Randomly cut springs in a harmonic honeycomb lattice: the zero-point energy

Atoms of mass 1 on an infinite honeycomb lattice move in two dimensions. A spring along the unit vector d costs ½K(d·(x_i − x_j))², with K = 2 to first neighbours (3/2 springs per atom) and K = 1 to second neighbours (3 springs per atom). Independently, with probability 1/5, each spring is removed.
Bound the quantum ground-state energy per atom, e, with ħ = 1.

Bounds and ranges, including those in percent, are rounded outwards (lower ends down, upper ends up). Gaps and other percentages come from the printed bounds.

Let ξ = 1 or 0 be the factor on a spring's stiffness, so that ξ_k = ⟨ξᵏ⟩ = 0.8 for every k ≥ 1. With D the force-constant matrix in mass-weighted coordinates, e = ½ tr √D per atom. This is 2.33527 to 2.33549 if every ξ = 1, and 0 if every ξ = 0. It is jointly concave in the ξ's and, as a trace norm, jointly convex in their square roots. By Jensen's inequality, the uniform crystal with ξ = 0.8 gives e ≤ 2.089, and that with ξ = 0.64 = ⟨√ξ⟩² gives e ≥ 1.868. The latter is also the energy of two pure domains, up to rounding.

At most μ₀ = 2 modes per atom can have ω > 0. The moments μ_k = tr Dᵏ per atom are sums over closed walks on the springs. Staying on one has the weight K(1/m_i + 1/m_j), and stepping to another at the same atom ±K/m times the cosine of their angle. Using one spring j times brings a factor ξ_j:
μ₁ = 12ξ₁ = 9.6
μ₂ = 36ξ₂ + 54ξ₁² = 63.36
μ₃ = 120ξ₃ + 468ξ₁ξ₂ + (285/2)ξ₁³ = 468.48
μ₄ = 432ξ₄ + 2016ξ₁ξ₃ + (1863/2)ξ₂² + 2757ξ₁²ξ₂ + 39ξ₁⁴ = 3659.5584

Now 2e sums ω over the modes, and μ_k sums ω²ᵏ. By Hölder's inequality, e ≤ ½√(μ₀μ₁) ≤ 2.1909 and e ≥ ½√(μ₁³/μ₂) ≥ 1.8683. Polynomials that are nonnegative for ω ≥ 0 and have no odd power beyond ω, summed over the modes, do better:
(ω − 1.5)²(ω − 3)²(ω² + 9ω + 24.75) = ω⁶ − 27ω⁴ + 379.6875ω² − 820.125ω + 501.1875 ≥ 0, so 1640.25e ≤ 501.1875μ₀ + 379.6875μ₁ − 27μ₂ + μ₃, or e ≤ 2.0760.
ω(ω − 2)²(ω − 3)²(31ω³ + 310ω² + 1111ω + 1500) = 31ω⁸ − 842ω⁶ + 8623ω⁴ − 50004ω² + 54000ω ≥ 0, so 108000e ≥ 50004μ₁ − 8623μ₂ + 842μ₃ − 31μ₄, or e ≥ 1.9879.

Such polynomials with n double roots need the moments up to μ_2n, and the best roots are Gauss nodes. The moments are exact, from an expansion in the fluctuations of ξ with the listed number of terms.
n | μ_2n/μ_(2n−1) | terms | e ≥ | e ≤ | gap/upper bound | seconds from n − 1 to n
2 | 7.81 | 2438 | 1.995 | 2.072 | 3.7% | 0.006
3 | 8.27 | 38892 | 2.0279 | 2.0576 | 1.4% | 0.06
4 | 8.56 | 568720 | 2.0387 | 2.0532 | 0.71% | 1
In all, 2.0387 ≤ e ≤ 2.0532.

The random mixture lies 9.1% to 10.0% above two pure domains. At other probabilities, with n = 3:
probability | μ₁ | μ₂ | e ≥ | e ≤ | excess over domains
0.1 | 10.8 | 76.14 | 2.1798 | 2.2041 | 3.7% to 4.9%
0.25 | 9 | 57.375 | 1.946 | 1.981 | 11.0% to 13.2%
0.5 | 6 | 31.5 | 1.472 | 1.540 | 26.0% to 31.9%
0.75 | 3 | 12.375 | 0.8308 | 0.8503 | 42.2% to 45.7%
0.9 | 1.2 | 4.14 | 0.35181 | 0.35374 | 50.6% to 51.5%